Ground-state bootstrap of three planar rotors with gear-like coupling

The angles φⱼ have period 2π, and nⱼ = −i ∂/∂φⱼ has no cut-off. H = 2n₁² + n₂² + n₃² + V, with
  V = cos φ₁ + cos φ₂ + cos φ₃ − 3 cos(φ₁ + φ₃) − 3 cos(2φ₁ + φ₂).
Bound the ground energy E₀ on both sides.

Bounds, including derived ones, are rounded outwards (lower ones down, upper ones up). Gaps and growth factors come from the printed numbers.

The ground state is invariant under (φ₁, φ₂, φ₃) → (−φ₁, −φ₂, −φ₃). For an angle θ, write i[H, θ] = 2κm with [θ, m] = i, and V′ = i[m, V]. The stationarity of m sin tθ is the recursion 2κt⟨m cos tθ m⟩ = ⟨V′ sin tθ⟩ − ½κt³⟨cos tθ⟩. For instance, at t = 1:
  θ = 2φ₁ + φ₂: κ = 9, m = (4n₁ + n₂)/9, V′ = (−4 sin φ₁ − sin φ₂ + 12 sin(φ₁ + φ₃) + 27 sin(2φ₁ + φ₂))/9
    ⟨m cos θ m⟩ = (27 − ⟨cos 2φ₁⟩ − 4⟨cos(φ₁ + φ₂)⟩ − 81⟨cos(2φ₁ + φ₂)⟩ + 12⟨cos(φ₁ + φ₂ − φ₃)⟩ + 4⟨cos(3φ₁ + φ₂)⟩ + ⟨cos(2φ₁ + 2φ₂)⟩ − 12⟨cos(3φ₁ + φ₂ + φ₃)⟩ − 27⟨cos(4φ₁ + 2φ₂)⟩)/324
  θ = φ₁ + φ₃: κ = 3, m = (2n₁ + n₃)/3, V′ = (−2 sin φ₁ − sin φ₃ + 9 sin(φ₁ + φ₃) + 12 sin(2φ₁ + φ₂))/3
    ⟨m cos θ m⟩ = (9 − ⟨cos φ₁⟩ − 2⟨cos φ₃⟩ − 9⟨cos(φ₁ + φ₃)⟩ + 2⟨cos(2φ₁ + φ₃)⟩ + 12⟨cos(φ₁ + φ₂ − φ₃)⟩ + ⟨cos(φ₁ + 2φ₃)⟩ − 9⟨cos(2φ₁ + 2φ₃)⟩ − 12⟨cos(3φ₁ + φ₂ + φ₃)⟩)/36

For a real periodic F, H is the local energy ε = (H exp F)/exp F plus a positive form in the operators ∂ⱼ − ∂ⱼF. Take
  F = −0.16 cos φ₁ − 0.38 cos φ₂ − 0.49 cos φ₃ + 0.42 cos(φ₁ + φ₃) + 0.23 cos(2φ₁ + φ₂)
  ∂₁F = 0.16 sin φ₁ − 0.42 sin(φ₁ + φ₃) − 0.46 sin(2φ₁ + φ₂)
  ∂₂F = 0.38 sin φ₂ − 0.23 sin(2φ₁ + φ₂)
  ∂₃F = 0.49 sin φ₃ − 0.42 sin(φ₁ + φ₃)
  ε = −0.7205 + 0.8858 cos φ₁ + 0.62 cos φ₂ + 0.6444 cos φ₃ + 0.113 cos 2φ₁ + 0.1472 cos(φ₁ + φ₂) − 1.74 cos(φ₁ + φ₃) + 0.0722 cos 2φ₂ + 0.12005 cos 2φ₃ − 0.93 cos(2φ₁ + φ₂) − 0.1344 cos(2φ₁ + φ₃) − 0.3864 cos(φ₁ + φ₂ − φ₃) − 0.2058 cos(φ₁ + 2φ₃) − 0.1472 cos(3φ₁ + φ₂) − 0.0874 cos(2φ₁ + 2φ₂) + 0.2646 cos(2φ₁ + 2φ₃) + 0.3864 cos(3φ₁ + φ₂ + φ₃) + 0.23805 cos(4φ₁ + 2φ₂)
A sum of squares proves ε ≥ −4.2, so E₀ ≥ −4.2.

At level L, an operator O combines products of up to L of V's exponentials, and of up to L − 1 with one nⱼ. Every state has ⟨O†O⟩ ≥ 0, and the ground state is stationary and has ⟨O†[H, O]⟩ ≥ 0 too. The least and greatest ⟨H⟩ that they allow bound E₀, by exactly checked semidefinite duals. The gap is from the lower bound to the best trial energy, relative to the energy gained from V, −E₀ ≈ 2.85.

L | operators | lower, from ⟨O†O⟩ alone | lower | upper | gap | seconds
1 | 14 | −3.64 | −3.34 | none | 0.17 | 0.1
2 | 84 | −2.914 | −2.865 | −1.27 | 0.0070 | 20

Trial states give E₀ ≤ −2.26 (a product state) and E₀ ≤ −2.845 (all |nⱼ| ≤ 9). With constraints left out at level 2:

restriction | lower | distance from the best trial energy grows by
no exponential multiplies an nⱼ | −2.98 | ×6.8
⟨O†[H, O]⟩ ≥ 0 only at level 1, stationarity kept | −2.899 | ×2.7
no new operator uses φ₁ + φ₃ | −2.908 | ×3.2

The constraints bound other means too. The last two columns are uncertified.

mean of | certified at level 2, with ⟨H⟩ ≤ the trial energy | an optimum of ⟨O†O⟩ ≥ 0 at level 1 | product state
cos(2φ₁ + φ₂) | [0.279, 0.363] | 0.45 | 0.24
cos(φ₁ + φ₃) | [0.640, 0.678] | 0.69 | 0.60
cos φ₁ | [−0.556, −0.487] | −0.51 | −0.53
cos φ₂ | [−0.51, −0.31] | −0.42 | −0.51

O = −0.5 sin φ₁ − sin φ₂ + 0.8 sin φ₃ − 0.1 sin(2φ₁ + φ₂) has zero mean, ⟨O[H, O]⟩ ≤ 1.178 and ⟨O²⟩ ≥ 1.416, so E₁ − E₀ ≤ 0.832 (diagonalization gives 0.607). Second-order perturbation theory gives −3.250, which is provably too low. The harmonic approximation min V + ½Σω, with min V ≈ −7.714 and ω ≈ 1.18, 2.69, 8.12, gives −1.719, which is provably too high.